Six-state clock model on the oblique lattice, with J₁, J₂ and J₃

The infinite oblique lattice consists of the integer points (x, y), with metric R² = 3x² + 2xy + 4y². Each site has an angle φ that is a multiple of 60°, and H = Σ 2J cos(φᵢ − φⱼ), counting each pair once, with couplings labelled by symmetry class.

class | R² | example | pairs per site
1 | 3 | (0,0) to (1,0) | 1
2 | 4 | (0,0) to (0,1) | 1
3 | 5 | (1,0) to (0,1) | 1

Bound the ground-state energy per site, E₀, for (J₁, J₂, J₃) = (−4, −3, 3) and (1, 1, 1).

With spatial averages C = ⟨2cos(φᵢ − φⱼ)⟩, the energy per site is E = J₁C₁ + J₂C₂ + J₃C₃. An inequality that holds in every state of a small cluster can be averaged over all the cluster's symmetry images. That makes it a linear constraint on these moments in any configuration, periodic or not. Below, a, b, c, … are the values on a cluster's sites, in order, and brackets give the classes of their pairs. Each step adds a constraint that the last optimum violates, and minimizes E again. The steps were picked from a wider search, with the final certificate known.

For (−4, −3, 3), E = −4C₁ − 3C₂ + 3C₃. Term by term, E ≥ −20 at the moments (C₁, C₂, C₃) = (2, 2, −2).
On the triangle a (0,0), b (1,0), c (0,1) [ab in class 1; ac in 2; bc in 3], with [ab] for 2cos(a − b), −2[ab] − [ac] + [bc] ≥ −4 in all 6³ states, so L₁ = 4 − 2C₁ − C₂ + C₃ ≥ 0. It was −4 at the last optimum; now linear programming gives E ≥ −12 at (0, 2, −2).
On the sites of L₁, −[ab] − 2[ac] + [bc] ≥ −4 in all 6³ states, so L₂ = 4 − C₁ − 2C₂ + C₃ ≥ 0. It was −2; now E ≥ −32/3 at (2/3, 2/3, −2).
On the sites of L₁, −[ab] − [ac] + 2[bc] ≥ −4 in all 6³ states, so L₃ = 4 − C₁ − C₂ + 2C₃ ≥ 0. It was −4/3; now E ≥ −10 at (1, 1, −1).
The certificate is E + 10 = (3/2)L₁ + (1/2)L₂ + (1/2)L₃, in which no term is negative. From above, a search of periodic cells suggests φ = 300° where x − y ≡ 0 mod 6; φ = 240° for 1; φ = 180° for 2; φ = 120° for 3; φ = 60° for 4; otherwise φ = 0° (6-site cell). Per cell 2cos(φᵢ − φⱼ) sums to 6 over 6, 6 over 6 and −6 over 6 pairs, which matches the optimum, so E₀ = −10.
Relative to the ordering energy (a uniformly random configuration’s energy minus this one’s), 10, the gap went 100%, 20%, 6.7%, 0, and dropping one constraint reopens it to 20% (L₁), 6.7% (L₂) or 6.7% (L₃). For general couplings the multipliers are (J₂ − 3J₁ − J₃)/4 on L₁, (J₁ − 3J₂ − J₃)/4 on L₂ and (J₁ + J₂ + 3J₃)/4 on L₃. Varying J₂ alone, the proof holds for −5 ≤ J₂ ≤ −7/3. Below −5 the structure is beaten by φ = 0° everywhere, with moments (2, 2, 2). Above −7/3 it is beaten by φ = 240° where y ≡ 0 mod 2; otherwise φ = 60° (2-site cell), with moments (2, −2, −2).

For (1, 1, 1), E = C₁ + C₂ + C₃. With L₁ to L₃, E ≥ −6 at (−2, −2, −2).
On the sites of L₁, [ab] + [ac] + 2[bc] ≥ −4 in all 6³ states, so L₄ = 4 + C₁ + C₂ + 2C₃ ≥ 0. It was −4; now E ≥ −4 at (−2, −2, 0).
On the sites of L₁, [ab] + 2[ac] + [bc] ≥ −4 in all 6³ states, so L₅ = 4 + C₁ + 2C₂ + C₃ ≥ 0. It was −2; now E ≥ −10/3 at (−2, −2/3, −2/3).
On the sites of L₁, 2[ab] + [ac] + [bc] ≥ −4 in all 6³ states, so L₆ = 4 + 2C₁ + C₂ + C₃ ≥ 0. It was −4/3; now E ≥ −3 at (−1, −1, −1).
The certificate is E + 3 = (1/4)L₄ + (1/4)L₅ + (1/4)L₆. Take φ = 240° where x − y ≡ 0 mod 3; φ = 120° for 1; otherwise φ = 0° (3-site cell). Per cell 2cos(φᵢ − φⱼ) sums to −3 over 3, −3 over 3 and −3 over 3 pairs, which matches the optimum, so E₀ = −3.
Relative to the ordering energy, 3, the gap went 100%, 33%, 11%, 0, and dropping one constraint reopens it to 11% (L₄), 11% (L₅) or 11% (L₆). The simpler choice of φ = 240° where x + y ≡ 0 mod 2; otherwise φ = 60° (2-site cell) has moments (−2, −2, 2), so the certificate's nonzero term is L₄ = 4, and it lies (1/4)·4 = 1 above the lower bound.

The searches whose results were kept took 0.3 s.